A ferromagnet with one antiferromagnetic bond on a graph of six sites and ten bonds

For spins ½, Dᵢⱼ = 1/4 − Sᵢ·Sⱼ projects a pair on its singlet. Up to which K is the polarized state, of energy 0, a ground state?
  (a) H = 4D₁₂ + 3D₁₃ + 3D₁₄ + 3D₂₃ + 3D₃₅ + 3D₃₆ + 3D₄₅ + 3D₄₆ + 4D₅₆ − K·D₂₄
  (b) H = D₁₂ + D₁₃ + D₁₄ + D₂₃ + D₂₄ + D₃₅ + D₃₆ + D₄₆ + D₅₆ − K·D₄₅
  (c) H = D₁₂ + 2D₁₃ + 2D₂₃ + 2D₂₄ + 2D₃₅ + 2D₃₆ + 2D₄₅ + 2D₄₆ + D₅₆ − K·D₁₄
  (d) H = 3D₁₂ + 4D₁₃ + 4D₁₄ + 4D₂₃ + 4D₂₄ + 4D₃₆ + 4D₄₅ + 4D₄₆ + 3D₅₆ − K·D₃₅

Bounds are rounded outwards (lower ones down, upper ones up).

(a) By the octopus inequality of Caputo, Liggett and Richthammer, a star of positive couplings obeys Σᵢ JᵢDₖᵢ ≥ Σ JᵢJⱼDᵢⱼ/ΣJ, summed over the pairs of its ends, just as a star of conductances equals a mesh. Remove sites 1, 5, 6 and 3 in turn:
  4D₁₂ + 3D₁₃ + 3D₁₄ ≥ (6/5)D₂₃ + (6/5)D₂₄ + (9/10)D₃₄, making (21/5)D₂₃
  3D₃₅ + 3D₄₅ + 4D₅₆ ≥ (9/10)D₃₄ + (6/5)D₃₆ + (6/5)D₄₆, making (9/5)D₃₄, (21/5)D₃₆ and (21/5)D₄₆
  (21/5)D₃₆ + (21/5)D₄₆ ≥ (21/10)D₃₄, making (39/10)D₃₄
  (21/5)D₂₃ + (39/10)D₃₄ ≥ (91/45)D₂₄, making (29/9)D₂₄
So H ≥ (29/9 − K)D₂₄, whatever the number of flipped spins.

One flipped spin with amplitudes cᵢ has 2⟨ψ|Dᵢⱼ|ψ⟩ = (cᵢ − cⱼ)². Take the network's voltages, in reverse order: c₂ = 27, c₄ = 0,
  c₃ = (14c₂ + 13c₄)/27 = 14
  c₆ = (c₃ + c₄)/2 = 7
  c₅ = (3c₃ + 3c₄ + 4c₆)/10 = 7
  c₁ = (4c₂ + 3c₃ + 3c₄)/10 = 15
Then 2⟨ψ|H|ψ⟩ = 4·12² + 3·1² + 3·15² + 3·13² + 3·7² + 3·7² + 3·7² + 3·7² − 27²K = 2349 − 729K. The threshold is exactly K = 29/9 ≈ 3.2222.

Subtracting the mean of c leaves this unchanged, and makes the squared norm 1248 − 70²/6 = 1294/3. At K = 4, then, the ground-state energy is at least 29/9 − 4 = −7/9 ≥ −0.7778 and at most (2349 − 2916)/(2·(1294/3)) = −1701/2588 ≤ −0.6572. Numerically (uncertified) it is −0.673.

(b) Remove sites 1, 2, 3 and 6 in turn:
  D₁₂ + D₁₃ + D₁₄ ≥ (1/3)D₂₃ + (1/3)D₂₄ + (1/3)D₃₄, making (4/3)D₂₃ and (4/3)D₂₄
  (4/3)D₂₃ + (4/3)D₂₄ ≥ (2/3)D₃₄, making D₃₄
  D₃₄ + D₃₅ + D₃₆ ≥ (1/3)D₄₅ + (1/3)D₄₆ + (1/3)D₅₆, making (4/3)D₄₆ and (4/3)D₅₆
  (4/3)D₄₆ + (4/3)D₅₆ ≥ (2/3)D₄₅, making D₄₅
So H ≥ (1 − K)D₄₅.

The voltages are c₄ = 4, c₅ = 0,
  c₆ = (c₄ + c₅)/2 = 2
  c₃ = (c₅ + c₆ + c₄)/3 = 2
  c₂ = (c₃ + c₄)/2 = 3
  c₁ = (c₂ + c₃ + c₄)/3 = 3
Then 2⟨ψ|H|ψ⟩ = 1² + 1² + 1² + 1² + 2² + 2² + 2² − 4²K = 16 − 16K. The threshold is exactly K = 1.

The squared norm becomes 42 − 14²/6 = 28/3. At K = 2, then, the ground-state energy is at least 1 − 2 = −1 and at most (16 − 32)/(2·(28/3)) = −6/7 ≤ −0.8571. Numerically it is −0.909.

(c) Remove sites 2, 5, 6 and 3 in turn:
  D₁₂ + 2D₂₃ + 2D₂₄ ≥ (2/5)D₁₃ + (2/5)D₁₄ + (4/5)D₃₄, making (12/5)D₁₃
  2D₃₅ + 2D₄₅ + D₅₆ ≥ (4/5)D₃₄ + (2/5)D₃₆ + (2/5)D₄₆, making (8/5)D₃₄, (12/5)D₃₆ and (12/5)D₄₆
  (12/5)D₃₆ + (12/5)D₄₆ ≥ (6/5)D₃₄, making (14/5)D₃₄
  (12/5)D₁₃ + (14/5)D₃₄ ≥ (84/65)D₁₄, making (22/13)D₁₄
So H ≥ (22/13 − K)D₁₄.

The voltages are c₁ = 13, c₄ = 0,
  c₃ = (6c₁ + 7c₄)/13 = 6
  c₆ = (c₃ + c₄)/2 = 3
  c₅ = (2c₃ + 2c₄ + c₆)/5 = 3
  c₂ = (c₁ + 2c₃ + 2c₄)/5 = 5
Then 2⟨ψ|H|ψ⟩ = 8² + 2·7² + 2·1² + 2·5² + 2·3² + 2·3² + 2·3² + 2·3² − 13²K = 286 − 169K. The threshold is exactly K = 22/13 ≈ 1.6923.

The squared norm becomes 248 − 30²/6 = 98. At K = 2, then, the ground-state energy is at least 22/13 − 2 = −4/13 ≥ −0.3077 and at most (286 − 338)/(2·98) = −13/49 ≤ −0.2653. Numerically it is −0.268.

(d) Remove sites 1, 2, 4 and 6 in turn:
  3D₁₂ + 4D₁₃ + 4D₁₄ ≥ (12/11)D₂₃ + (12/11)D₂₄ + (16/11)D₃₄, making (56/11)D₂₃ and (56/11)D₂₄
  (56/11)D₂₃ + (56/11)D₂₄ ≥ (28/11)D₃₄, making 4D₃₄
  4D₃₄ + 4D₄₅ + 4D₄₆ ≥ (4/3)D₃₅ + (4/3)D₃₆ + (4/3)D₅₆, making (16/3)D₃₆ and (13/3)D₅₆
  (16/3)D₃₆ + (13/3)D₅₆ ≥ (208/87)D₃₅, making (108/29)D₃₅
So H ≥ (108/29 − K)D₃₅.

The voltages are c₃ = 29, c₅ = 0,
  c₆ = (16c₃ + 13c₅)/29 = 16
  c₄ = (c₅ + c₆ + c₃)/3 = 15
  c₂ = (c₃ + c₄)/2 = 22
  c₁ = (3c₂ + 4c₃ + 4c₄)/11 = 22
Then 2⟨ψ|H|ψ⟩ = 4·7² + 4·7² + 4·7² + 4·7² + 4·13² + 4·15² + 4·1² + 3·16² − 29²K = 3132 − 841K. The threshold is exactly K = 108/29 ≈ 3.7241.

The squared norm becomes 2290 − 104²/6 = 1462/3. At K = 4, then, the ground-state energy is at least 108/29 − 4 = −8/29 ≥ −0.2759 and at most (3132 − 3364)/(2·(1462/3)) = −174/731 ≤ −0.2380. Numerically it is −0.239.